Random isotopes in a harmonic stacked triangular lattice: the zero-point energy

Atoms of mass 1 on the infinite stacked triangular lattice (triangular layers directly above one another) have one displacement x each. A site has 6 in-plane bonds and 2 interlayer bonds. A bond costs ½K(x_i − x_j)², with K = 2 (in-plane) and 1 (interlayer). Independently, with probability 1/2, each atom has its mass multiplied by 3.
Bound the quantum ground-state energy per atom, e, with ħ = 1.

Bounds and ranges, including those in percent, are rounded outwards (lower ends down, upper ends up). Gaps and other percentages come from the printed bounds.

Let ξ = 1 or 1/3 be the factor on an atom's inverse mass, so that ξ_k = ⟨ξᵏ⟩ = 2/3, 5/9, 14/27, 41/81, 122/243. With D the force-constant matrix in mass-weighted coordinates, e = ½ tr √D per atom. This is 1.828081 to 1.828125 if every ξ = 1, and 1.055443 to 1.055469 if every ξ = 1/3. It is jointly concave in the ξ's and, as a trace norm, jointly convex in their square roots. By Jensen's inequality, the uniform crystal with ξ = 2/3 gives e ≤ 1.49266, and that with ξ = 0.622 ≤ ⟨√ξ⟩² gives e ≥ 1.44175. The latter is also the energy of two pure domains, up to rounding, and in that form e ≥ 1/2 × 1.828081 + 1/2 × 1.055443 ≥ 1.44176.

At most μ₀ = 1 mode per atom can have ω > 0. The moments μ_k = tr Dᵏ per atom are sums over closed walks on the atoms. Staying has the weight 14/m, and stepping along a bond −K/m. Using one atom j times brings a factor ξ_j:
μ₁ = 14ξ₁ = 28/3
μ₂ = 196ξ₂ + 26ξ₁² = 1084/9
μ₃ = 2744ξ₃ + 1092ξ₁ξ₂ − 96ξ₁³ = 48568/27
μ₄ = 38416ξ₄ + 20384ξ₁ξ₃ + 10290ξ₂² − 4220ξ₁²ξ₂ + 480ξ₁⁴ = 258482/9
μ₅ = 537824ξ₅ + 356720ξ₁ξ₄ + 363580ξ₂ξ₃ − 53620ξ₁²ξ₃ − 55540ξ₁ξ₂² + 24960ξ₁³ξ₂ − 2880ξ₁⁵ = 38480896/81

Now 2e sums ω over the modes, and μ_k sums ω²ᵏ. By Hölder's inequality, e ≤ ½√(μ₀μ₁) ≤ 1.5276 and e ≥ ½√(μ₁³/μ₂) ≥ 1.2990. Polynomials that are nonnegative for ω ≥ 0 and have no odd power beyond ω, summed over the modes, do better:
(ω − 2)²(ω − 4)²(ω² + 12ω + 44) = ω⁶ − 48ω⁴ + 1200ω² − 3456ω + 2816 ≥ 0, so 6912e ≤ 2816μ₀ + 1200μ₁ − 48μ₂ + μ₃, or e ≤ 1.4517.
ω(ω − 3)²(ω − 4)²(61ω³ + 854ω² + 4309ω + 8232) = 61ω⁸ − 3194ω⁶ + 64621ω⁴ − 762480ω² + 1185408ω ≥ 0, so 2370816e ≥ 762480μ₁ − 64621μ₂ + 3194μ₃ − 61μ₄, or e ≥ 1.4031.

Such polynomials with n double roots need the moments up to μ_2n, and the best roots are Gauss nodes. The moments are exact, from an expansion in the fluctuations of ξ with the listed number of terms.
n | μ_2n/μ_(2n−1) | terms | e ≥ | e ≤ | gap/upper bound | seconds from n − 1 to n
2 | 16.0 | 812 | 1.4147 | 1.4515 | 2.5% | 0.005
3 | 16.9 | 8588 | 1.4341 | 1.4459 | 0.82% | 0.02
4 | 17.4 | 84952 | 1.4391 | 1.4442 | 0.35% | 0.2
5 | 17.8 | 813372 | 1.44146 | 1.44366 | 0.15% | 2
The moments haven't caught up with the lower bound from uniform crystals, and 1.44176 ≤ e ≤ 1.44366.

The random mixture lies at most 0.14% above two pure domains. At other probabilities, with n = 4 or the domains for the lower bound:
probability | μ₁ | μ₂ | e ≥ | e ≤ | excess over domains
0.1 | 196/15 | 15092/75 | 1.75081 (domains) | 1.75197 | at most 0.066%
0.25 | 35/3 | 170.5 | 1.63492 (domains) | 1.63682 | at most 0.12%
0.75 | 7 | 431/6 | 1.24860 (domains) | 1.25060 | at most 0.16%
0.9 | 5.6 | 43.36 | 1.13270 (domains) | 1.13418 | at most 0.14%